Lattice gas on the Shastry–Sutherland lattice, with a hard core, V₂, V₃, V₅ and V₆

The infinite Shastry–Sutherland lattice has sites (1,−2), (−2,−1), (2,1), (−1,2), repeated with periods (6,0) and (0,6), with metric R² = x² + y². Each site has an occupation n = 0 or 1, and H = Σ V nᵢnⱼ, counting each pair once, with couplings labelled by symmetry class. No two particles may form a pair of class 1.

class | R² | example | pairs per site
1 | 8 | (4,−1) to (2,1) | 1/2
2 | 10 | (2,1) to (−1,2) | 2
3 | 20 | (−2,−1) to (2,1) | 1
5 | 34 | (1,−2) to (−4,1) | 2
6 | 36 | (−4,1) to (2,1) | 2

Bound the least energy per site E₀ at each density θ from 0 to close packing, for (V₂, V₃, V₅, V₆) = (4, 1, 2, 1), (10, 2, 1, 1) and (6, 2, 1, 2).

With spatial averages θ = ⟨n⟩ and P = ⟨nᵢnⱼ⟩, the energy per site is E = 2V₂P₂ + V₃P₃ + 2V₅P₅ + 2V₆P₆. An inequality that holds in every state of a small cluster can be averaged over all the cluster's symmetry images. That makes it a linear constraint on these moments in any configuration, periodic or not. Below, a, b, c, … are the values on a cluster's sites, in order, and brackets give the classes of their pairs. Coexisting domains of two structures attain the chord between their points (θ, E). Kanamori's method proves a chord to be E₀ by writing E minus the chord as a sum of nonnegative terms.

For (4, 1, 2, 1), E = 8P₂ + P₃ + 4P₅ + 2P₆. A search of periodic cells suggests these structures, with moments (θ, P₂, P₃, P₅, P₆):
I: the empty lattice; (0, 0, 0, 0, 0); E = 0
II: particles only where x − y ≡ 1, 2 mod 9 (12-site cell); (1/6, 0, 0, 0, 0); E = 0
III: particles only where x − y ≡ 1, 11 mod 12 (8-site cell); (1/4, 0, 1/4, 0, 0); E = 1/4
IV: particles only where 4x + 3y ≡ 1, 2, 4, 5, 13, 17, 23 mod 30 (20-site cell); (7/20, 1/20, 3/20, 3/20, 1/10); E = 27/20
V: particles only where 2x − y ≡ 0, 1, 3, 4 mod 10 (20-site cell); (2/5, 1/10, 1/5, 1/5, 1/10); E = 2
VI: particles only where 3x + y ≡ 1, 11 mod 12 (8-site cell); (1/2, 1/4, 1/2, 1/4, 0); E = 7/2

Chord I–II is exact, as E = 8P₂ + P₃ + 4P₅ + 2P₆ ≥ 0.
On the 6-site cluster a (1,−2), b (−2,−1), c (−4,1), d (2,1), e (−1,2), f (1,4) [bc, ef excluded; ab, ad, be, ce, de, df in class 2; ae, bd in 3; ac, bf, cf in 5; af, cd in 6], the integer N = a+b+c+d+e+f has ⟨N⟩ = 6θ and ⟨N²⟩ = 6θ + 12P₂ + 4P₃ + 6P₅ + 4P₆, so (N−1)(N−2) ≥ 0 gives L₁ = 1 − 6θ + 6P₂ + 2P₃ + 3P₅ + 2P₆ ≥ 0.
Chord II–III is exact, as E − (3θ − 1/2) = (1/2)L₁ + 5P₂ + (5/2)P₅ + P₆ ≥ 0.
On the 4-site cluster a (4,−1), b (2,1), c (−1,2), d (1,4) [ab, cd excluded; bc, bd in 2; ac, ad in 5], N = a+b+c+d has ⟨N⟩ = 4θ and ⟨N²⟩ = 4θ + 4P₂ + 4P₅, so (N−1)(N−2) ≥ 0 gives L₂ = 1 − 4θ + 2P₂ + 2P₅ ≥ 0.
On a (−4,1), b (2,1), c (−1,2), d (1,4) [cd excluded; ac, bc, bd in 2; ad in 5; ab in 6], N = a+b+c+d has ⟨N⟩ = 4θ and ⟨N²⟩ = 4θ + 6P₂ + 2P₅ + 2P₆, so (N−1)(N−2) ≥ 0 gives L₃ = 1 − 4θ + 3P₂ + P₅ + P₆ ≥ 0.
On a (1,−2), b (4,−1), c (2,1), d (−1,2), e (1,4) [bc, de excluded; ab, ac, cd, ce in 2; ad in 3; bd, be in 5; ae in 6], N = a+b+c+d+e has ⟨N⟩ = 5θ and ⟨N²⟩ = 5θ + 8P₂ + 2P₃ + 4P₅ + 2P₆, so (N−1)(N−2) ≥ 0 gives L₄ = 1 − 5θ + 4P₂ + P₃ + 2P₅ + P₆ ≥ 0.
Chord III–IV is exact, as E − (11θ − 5/2) = (1/2)L₂ + L₃ + L₄ ≥ 0.
On a (1,−2), b (2,1), c (−1,2), d (1,4) [cd excluded; ab, bc, bd in 2; ac in 3; ad in 6], N = a+b+c+d has ⟨N⟩ = 4θ and ⟨N²⟩ = 4θ + 6P₂ + 2P₃ + 2P₆, so (N−1)(N−2) ≥ 0 gives L₅ = 1 − 4θ + 3P₂ + P₃ + P₆ ≥ 0.
On a (−1,−4), b (1,−2), c (−2,−1), d (4,−1), e (−4,1), f (2,1), g (−1,2), k (5,2), l (1,4), m (7,4), o (4,5), p (2,7), add these lines, whose means follow the arrows:
  −2d − 3(e + p) − 4(a + b + c + k + m + o) − 7(g + l) − 8f → −54θ
  3(cg + fg + fl + lo) + 2(ac + bc + bf + eg + fk + ko + lp + mo) + bd + dk → 30P₂
  2(bg + cf + fo + kl) → 8P₃
  2(af + fm) + ad + ae + be + cl + dg + dl + dm + el + go + gp + kp + mp → 16P₅
  2(ag + lm) + bl + ef + fp + gk → 8P₆
  al + gm − (de + dp) → 0, in a further class 8, with R² = 68
  ep − co → 0, in a further class 9, with R² = 72
Over 729 allowed states the least sum is −13, so L₆ = 13 − 54θ + 30P₂ + 8P₃ + 16P₅ + 8P₆ ≥ 0.
Chord IV–V is exact, as E − (13θ − 16/5) = (7/10)L₂ + L₃ + (1/5)L₅ + (1/10)L₆ ≥ 0.
On a (5,−4), b (1,−2), c (7,−2), d (4,−1), e (2,1), f (−1,2), g (5,2), k (1,4), add:
  −3(a + c + f + k) − 4(b + d + e + g) → −28θ
  2(ad + bd + be + cd + dg + ef + eg + ek) → 16P₂
  ab + bf + cg + gk → 4P₃
  2(ag + bc + bk + fg) → 8P₆
Over 108 allowed states the least sum is −8, so L₇ = 2 − 7θ + 4P₂ + P₃ + 2P₆ ≥ 0.
Chord V–VI is exact, as E − (15θ − 4) = 2L₂ + L₇ ≥ 0.
On (4,−1), (2,1) [excluded], L₈ = ⟨(1−a)(1−b)⟩ = 1 − 2θ ≥ 0.
Also 1/2 − θ = (1/2)L₈, so VI is close-packed.

So at chemical potential μ the ground state has θ = 1/6 for 0 < μ < 3, θ = 1/4 for 3 < μ < 11, θ = 7/20 for 11 < μ < 13 and θ = 2/5 for 13 < μ < 15. A linear program at fixed θ also bounds E₀, starting from the range that the one-site moment leaves each term alone (Fréchet's inequalities). The table gives its bound at the θ of II, III, IV, V and VI as larger clusters are admitted, and the worst gap there, relative to |E| = 7/2 of VI.

θ | 1/6 | 1/4 | 7/20 | 2/5 | 1/2 | gap
each term alone (Fréchet) | 0 | 0 | 0 | 0 | 0 | 100%
plus L on ≤ 2 sites | 0 | 0 | 0 | 0 | 0 | 100%
plus L on ≤ 4 sites | 0 | 0 | 13/10 | 39/20 | 13/4 | 7.1%
plus L on ≤ 5 sites | 0 | 1/4 | 27/20 | 39/20 | 13/4 | 7.1%
plus L on ≤ 6 sites | 0 | 1/4 | 27/20 | 39/20 | 13/4 | 7.1%
plus L on ≤ 8 sites | 0 | 1/4 | 27/20 | 2 | 7/2 | 0
plus L on ≤ 12 sites | 0 | 1/4 | 27/20 | 2 | 7/2 | 0

For (10, 2, 1, 1), E = 20P₂ + 2P₃ + 2P₅ + 2P₆. The candidates are:
I: θ = 0, E = 0
II: θ = 1/6, E = 0
VII: particles only at (4,−7), (−1,−4), (7,−2), (2,1), (−7,2), (−2,5), (8,7), (−5,10), with periods (18,0), (0,18) (36-site cell); (2/9, 0, 0, 1/9, 0); E = 2/9
VIII: particles only where 2x + 3y ≡ 1, 2, 4, 5 mod 24 (16-site cell); (1/4, 0, 1/16, 1/8, 0); E = 3/8
IX: particles only where 4x + 3y ≡ 1, 2, 4, 5, 8, 28 mod 30 (20-site cell); (3/10, 0, 3/20, 3/20, 1/20); E = 7/10
X: particles only where y ≡ 1, 5 mod 9 (12-site cell); (1/3, 0, 1/6, 1/6, 1/6); E = 1
XI: particles only where y ≡ 1, 4, 8, 11 mod 15 (20-site cell); (2/5, 1/10, 1/10, 1/5, 1/5); E = 3
XII: particles only at (4,−7), (10,−7), (5,−4), (1,−2), (−8,−1), (2,1), (8,1), (14,1), (−1,2), (−11,4), (−5,4), (7,4), (−2,5), (2,7), (−7,8), (1,10), with periods (6,12), (24,−6) (36-site cell); (4/9, 1/6, 7/36, 2/9, 5/36); E = 40/9
XIII: particles only where y ≡ 2 mod 3 (4-site cell); (1/2, 1/4, 0, 1/4, 1/2); E = 13/2

Chord I–II is exact, as E = 20P₂ + 2P₃ + 2P₅ + 2P₆ ≥ 0.
Chord II–VII is exact, as E − (4θ − 2/3) = (2/3)L₁ + 16P₂ + (2/3)P₃ + (2/3)P₆ ≥ 0.
On (4,−1), (−1,2), (1,4) [bc excluded; ab, ac in 5], (b+c−a)(b+c−a−1) ≥ 0 gives L₉ = θ − 2P₅ ≥ 0.
Chord VII–VIII is exact, as E − ((11/2)θ − 1) = L₁ + (1/2)L₉ + 14P₂ ≥ 0.
On a (2,−5), b (−1,−4), c (5,−4), d (1,−2), e (7,−2), f (−2,−1), g (4,−1), k (2,1), l (8,1), m (−1,2), o (5,2), p (1,4), r (7,4), s (4,5), add:
  −2(a + f + l + s) − 3(b + c + e + m + p + r) − 5(d + o) − 8(g + k) → −52θ
  4(dg + dk + go + ko) + 3(ac + ad + df + el + fm + lo + os + ps) + 2(ab + bf + cg + eg + km + kp + lr + rs) → 56P₂
  2(ag + cd + dm + eo + fk + gl + ks + op) → 16P₃
  2(bg + bk + ck + ek + gm + gp + gr + kr) → 16P₅
  2(ak + fg + gs + kl) + bc + bm + co + de + dp + er + mo + pr → 16P₆
  cm + ep − (al + fs) → 0, in class 9
Over 3,888 allowed states the least sum is −10, so L₁₀ = 5 − 26θ + 28P₂ + 8P₃ + 8P₅ + 8P₆ ≥ 0.
Chord VIII–IX is exact, as E − ((13/2)θ − 5/4) = (1/4)L₁₀ + 13P₂ ≥ 0.
Chord IX–X is exact, as E − (9θ − 2) = L₄ + L₅ + 13P₂ ≥ 0.
Chord X–XI is exact, as E − (30θ − 9) = 7L₂ + 2L₅ + 6L₉ ≥ 0.
On the sites of L₁, N = a+b+c+d+e+f has ⟨N⟩ = 6θ and ⟨N²⟩ = 6θ + 12P₂ + 4P₃ + 6P₅ + 4P₆, so (N−2)(N−3) ≥ 0 gives L₁₁ = 3 − 12θ + 6P₂ + 2P₃ + 3P₅ + 2P₆ ≥ 0.
Chord XI–XII is exact, as E − ((65/2)θ − 10) = 7L₂ + (15/2)L₉ + L₁₁ ≥ 0.
On (1,−2), (−1,2), (1,4) [bc excluded; ab in 3; ac in 6], (a+b+c−1)(a+b+c−2) ≥ 0 gives L₁₂ = 1 − 3θ + P₃ + P₆ ≥ 0.
Chord XII–XIII is exact, as E − (37θ − 12) = 10L₂ + 9L₉ + 2L₁₂ ≥ 0.
So θ = 1/6 for 0 < μ < 4, θ = 2/9 for 4 < μ < 11/2, θ = 1/4 for 11/2 < μ < 13/2, θ = 3/10 for 13/2 < μ < 9, θ = 1/3 for 9 < μ < 30, θ = 2/5 for 30 < μ < 65/2 and θ = 4/9 for 65/2 < μ < 37. At θ = 1/2 the linear program's bound, with Fréchet's inequalities always kept, drops from 13/2 to 97/24 without L₂, 3 without L₉ and 25/4 without L₁₂. No other single L matters there.

For (6, 2, 1, 2), E = 12P₂ + 2P₃ + 2P₅ + 4P₆. The candidates are:
I: θ = 0, E = 0
II: θ = 1/6, E = 0
VII: θ = 2/9, E = 2/9
VIII: θ = 1/4, E = 3/8
XIV: particles only at (−2,−19), (5,−16), (−5,−14), (1,−14), (8,−11), (−1,−10), (4,−7), (10,−7), (−4,−5), (7,−2), (−2,−1), (2,1), (−7,2), (4,5), (−4,7), (8,7), (1,10), (10,11), (−1,14), (5,14), (−5,16), (2,19), (−7,20), (7,22), with periods (18,0), (0,42) (84-site cell); (2/7, 0, 1/6, 5/42, 1/42); E = 2/3
IX: θ = 3/10, E = 4/5
V: θ = 2/5, E = 12/5
VI: θ = 1/2, E = 9/2

Chord I–II is exact, as E = 12P₂ + 2P₃ + 2P₅ + 4P₆ ≥ 0.
Chord II–VII is exact, as E − (4θ − 2/3) = (2/3)L₁ + 8P₂ + (2/3)P₃ + (8/3)P₆ ≥ 0.
Chord VII–VIII is exact, as E − ((11/2)θ − 1) = L₁ + (1/2)L₉ + 6P₂ + 2P₆ ≥ 0.
On a (1,−2), b (−2,−1), c (4,−1), d (−4,1), e (2,1), f (−1,2), g (5,2), k (−5,4), l (1,4), m (−2,5), o (4,5), p (2,7), r (−1,8), add:
  k + r − (d + p) − 2(a + c + f + g + l + m) − 4(b + e + o) → −24θ
  4(ab + ac + cg + go) + 3(dk + fm + km + lm + mr + pr) + 2(ae + bf + ef + eg + el + lo) + df + lp → 48P₂
  2(be + eo) + fk + lr − (dm + mp) → 4P₃
  dl + fp − 2(cf + cl) → −2P₅
  4(bc + co) + 2(bm + de + ep + mo) + fr + kl → 18P₆
  2ag − 2kr → 0, in a further class 4, with R² = 32
  2(ao + bg) − 2(dr + kp) → 0, in a further class 7, with R² = 58
  2(bo + dp) − 2(ak + gr) → 0, in class 9
Over 2,592 allowed states the least sum is −6, so L₁₃ = 3 − 12θ + 24P₂ + 2P₃ − P₅ + 9P₆ ≥ 0.
On the sites of L₁₀, add:
  −(a + f + l + s) − 2(b + c + e + m + p + r) − 3(d + o) − 4(g + k) → −30θ
  2(ac + ad + df + dg + dk + el + fm + go + ko + lo + os + ps) + ab + bf + cg + eg + km + kp + lr + rs → 32P₂
  ag + cd + dm + eo + fk + gl + ks + op → 8P₃
  bg + bk + ck + ek + gm + gp + gr + kr → 8P₅
  ak + bc + bm + co + de + dp + er + fg + gs + kl + mo + pr → 12P₆
  cm + ep − (al + fs) → 0, in class 9
Over 3,888 allowed states the least sum is −6, so L₁₄ = 3 − 15θ + 16P₂ + 4P₃ + 4P₅ + 6P₆ ≥ 0.
On a (−1,−4), b (5,−4), c (1,−2), d (7,−2), e (−2,−1), f (4,−1), g (−4,1), k (2,1), l (−1,2), m (5,2), o (1,4), p (7,4), r (−2,5), s (4,5), t (2,7), add:
  b + d − 3(g + t) − 4(c + f + k + m + r) − 5(e + s) − 9(l + o) → −52θ
  5(ce + el + ms + os) + 4(ck + kl + km + ko + lr + or) + 3(ae + cf + fm + gl + ot + ps) + bf + df → 64P₂
  4(cl + mo) + 2(ek + ks) + gr + rt − (bc + dm) → 12P₃
  4(eo + ls) + 3(fl + fo) + 2(cg + go + lt + mt) + ag + pt − (af + ak + fp + kp) → 20P₅
  4(er + rs) + 3(co + lm) + 2(al + ef + fs + gk + kt + op) + ab + dp → 28P₆
  cr + mr − (be + ds) → 0, in class 7
  ao + fg + ft + lp − 2(ad + bp) → 0, in class 8
Over 4,374 allowed states the least sum is −10, so L₁₅ = 5 − 26θ + 32P₂ + 6P₃ + 10P₅ + 14P₆ ≥ 0.
Chord VIII–XIV is not proved: E − ((49/6)θ − 191/114) = (5/57)L₁ + (7/57)L₁₃ + (11/38)L₁₄ + (4/57)L₁₅ + (94/57)P₂ ≥ 0 falls 1/114 short, at moments (5/19, 0, 5/38, 2/19, 0) for which no structure was found.
Chord XIV–IX is exact, as E − ((28/3)θ − 2) = (2/3)L₄ + (2/9)L₁₃ + (2/9)L₁₄ + (4/9)P₂ ≥ 0.
Chord IX–V is exact, as E − (16θ − 4) = 2L₃ + 2L₅ ≥ 0.
Chord V–VI is exact, as E − (21θ − 6) = 2L₂ + 2L₇ + L₉ ≥ 0.
So θ = 1/6 for 0 < μ < 4, θ = 2/9 for 4 < μ < 11/2, θ = 3/10 for 28/3 < μ < 16 and θ = 2/5 for 16 < μ < 21. This leaves out the structures next to an unproved chord. At θ = 1/2 the linear program's bound drops from 9/2 to 17/4 without L₂ and 4 without L₉. No other single L matters there.

The searches whose results were kept took 2 s.